Is there a complete gap above band 2 of a rectangular lattice with plane group pg?

An atom in the infinite continuum has H = −∇² + V with

V = 1.5 cos x + 1.5 sin x cos y + 0.8 sin 2y.

The coordinates are the phases bᵢ·r of the cell's reciprocal basis, so ∇² = ∂x² + 0.5∂y², with energies in units of ħ²b₁²/2m. Reciprocal vectors G = (h, j) have integer entries, and |G|² = h² + 0.5j². Bound Δ = min E₃(k) − max E₂(k), over the whole Brillouin zone of the primitive cell.

Bounds are rounded outwards (lower ones down, upper ones up), and squared distances are rounded up. Percentages and bounds on Δ come from the printed numbers, unless marked “before rounding” or “by slope”.

Term by term V ≥ −(1.5×1 + 1.5×1 + 0.8×1) = −3.8, and subdividing the cell proves V ≥ v = −2.7. Treated as separate oscillators (uncertified), the wells give Δ ≈ 1.7.

well at (in units of π) | per primitive cell | V | curvatures κ | quanta √(2κ) | lowest level
(0.78, 0.81) | 2 | −2.69 | 1.44, 2.39 | 1.70, 2.19 | −0.75

Symmetry and time reversal leave 1/4 of the zone, a quadrilateral with corners Γ = (0, 0), Y = (0, 1/2), X = (1/2, 0) and S = (1/2, 1/2), where |k|² ≤ 3/8. Plane waves up to a cutoff give upper bounds. On the rest H(k) ≥ d(G) = (|G| − |k|max)² − 2.7. If every d exceeds 0.3, subtracting Σ V|G⟩⟨G|V/(d − 0.3) over them (Schur) gives a lower matrix, whose levels below 0.3 are lower bounds at every k. Where a coarse search puts the edges, the two matrices give:

G² up to | waves | least d | E₂ at X | E₃ at X
2 | 11 | (√3 − 0.612)² − 2.7 ≈ −1.4 | ≤ −0.652, no lower bound | ≤ 0.112, no lower bound
5.5 | 27 | (√6 − 0.612)² − 2.7 ≈ 0.7 | [−1.177, −0.852] | [−0.635, −0.058]
11 | 51 | (√12 − 0.612)² − 2.7 ≈ 5.4 | [−0.8874, −0.8862] | [−0.07734, −0.07643]
22 | 101 | (√24 − 0.612)² − 2.7 ≈ 15.7 | [−0.886818, −0.886817] | [−0.076903, −0.076902]

With 101 waves, the symmetry points and corners show that Δ ≤ −0.076 + 0.887 = 0.811:

k | levels for V = 0 | lower bands, roughly | E₂ | E₃
Γ | 0, 1/2 (×2) | −1.07 | [−0.892, −0.891] | [−0.075, −0.074]
Y | 1/8 (×2), 9/8 (×6) | −0.99 | [−0.992, −0.991] | [0.203, 0.204]
X | 1/4 (×2), 3/4 (×4) | −1.06 | [−0.887, −0.886] | [−0.077, −0.076]
S | 3/8 (×4) | −0.98 | [−0.984, −0.983] | [0.173, 0.174]

In between, use that H(k) − |k|² is affine in k. Cut the domain into six cells and freeze the two lowest states of each centre. Their top Ritz value is at least E₂ and convex in k, so the corners prove E₂ ≤ −0.827:

corners | top Ritz value there
Γ, Y, (1/4, 1/4) | −0.827, −0.945, −0.894
Γ, (1/4, 0), (1/4, 1/4) | −0.856, −0.874, −0.888
(1/4, 0), X, (1/4, 1/4) | −0.874, −0.848, −0.887
(1/4, 1/4), Y, S | −0.906, −0.922, −0.910
(1/4, 1/4), X, (1/2, 1/4) | −0.885, −0.851, −0.905
(1/4, 1/4), (1/2, 1/4), S | −0.888, −0.907, −0.959

For E₃, cut the domain afresh, and in each cell add to the lower matrix a large multiple of the projector on the centre's two lowest states. That has rank two, so the least eigenvalue μ is still at most E₃. For any point c, μ − |k − c|² is concave in k, so its least value at the corners bounds the whole cell. With rounded entries this gives E₃ ≥ −0.127:

corners | μ there | c | squared distance to c | least difference
Γ, (0, 1/4), (1/4, 1/4) | −0.101, −0.002, −0.009 | Γ | 0, 0.032, 0.094 | −0.103
Γ, (1/4, 0), (1/4, 1/4) | −0.085, −0.084, −0.024 | (0.12, 0) | 0.015, 0.017, 0.049 | −0.101
(0, 1/4), Y, (1/4, 1/4) | 0.000, 0.185, −0.009 | (0.14, 0.25) | 0.020, 0.051, 0.013 | −0.022
(1/4, 0), X, (1/4, 1/4) | −0.084, −0.088, −0.024 | (0.38, 0) | 0.017, 0.015, 0.049 | −0.103
(1/4, 1/4), Y, S | −0.012, 0.173, 0.133 | (1/4, 1/4) | 0, 0.094, 0.094 | −0.012
(1/4, 1/4), X, S | −0.005, −0.127, 0.136 | X | 0.094, 0, 0.125 | −0.127

Conversely, E₂ ≥ −0.886818 at X and E₃ ≤ −0.076902 there too, so Δ ≤ 0.809916. The slack is the distance to that, as a share of its size. Now bisect the worst cell repeatedly, each half keeping its parent's bound if that is better. Here the corner values and distances aren't rounded. For comparison, the last column uses only that √(E + 2.7) has slope at most 1 in k, with at least as many cells.

cells | max E₂ ≤ | min E₃ ≥ | Δ ≥ | slack | time | Δ ≥, by slope
2 + 2 | −0.749 | −0.172 | 0.577 | 29% | 28 ms | −1.239
6 + 6 | −0.827 | −0.127 | 0.700 | 14% | 0.2 s | −0.250
24 + 24 | −0.8821 | −0.0816 | 0.8005 | 1.2% | 0.8 s | 0.262
100 + 100 | −0.886813 | −0.076916 | 0.809897 | 0.0023% | 3.4 s | 0.561

So 0.809897 ≤ Δ ≤ 0.809916, and the gap is complete. Before rounding, the cutoff's uncertainty in the two levels behind the upper bound makes up 5.3% of this interval. Discarding the cells whose bounds rule them out puts the maximum within 0.012 of X and the minimum within 0.064 of X, up to symmetry. The oscillator estimate is about 2.1 times the gap.

The same proof at other depths gives:

V scaled by | max E₂ | min E₃ | Δ
0.25 | [0.323, 0.326] | [0.461, 0.464] | [0.135, 0.141]
0.5 | [−0.027, −0.024] | [0.362, 0.363] | [0.386, 0.390]
0.75 | [−0.442, −0.440] | [0.161, 0.162] | [0.601, 0.604]
1 | [−0.886818, −0.886813] | [−0.076916, −0.076902] | [0.809897, 0.809916]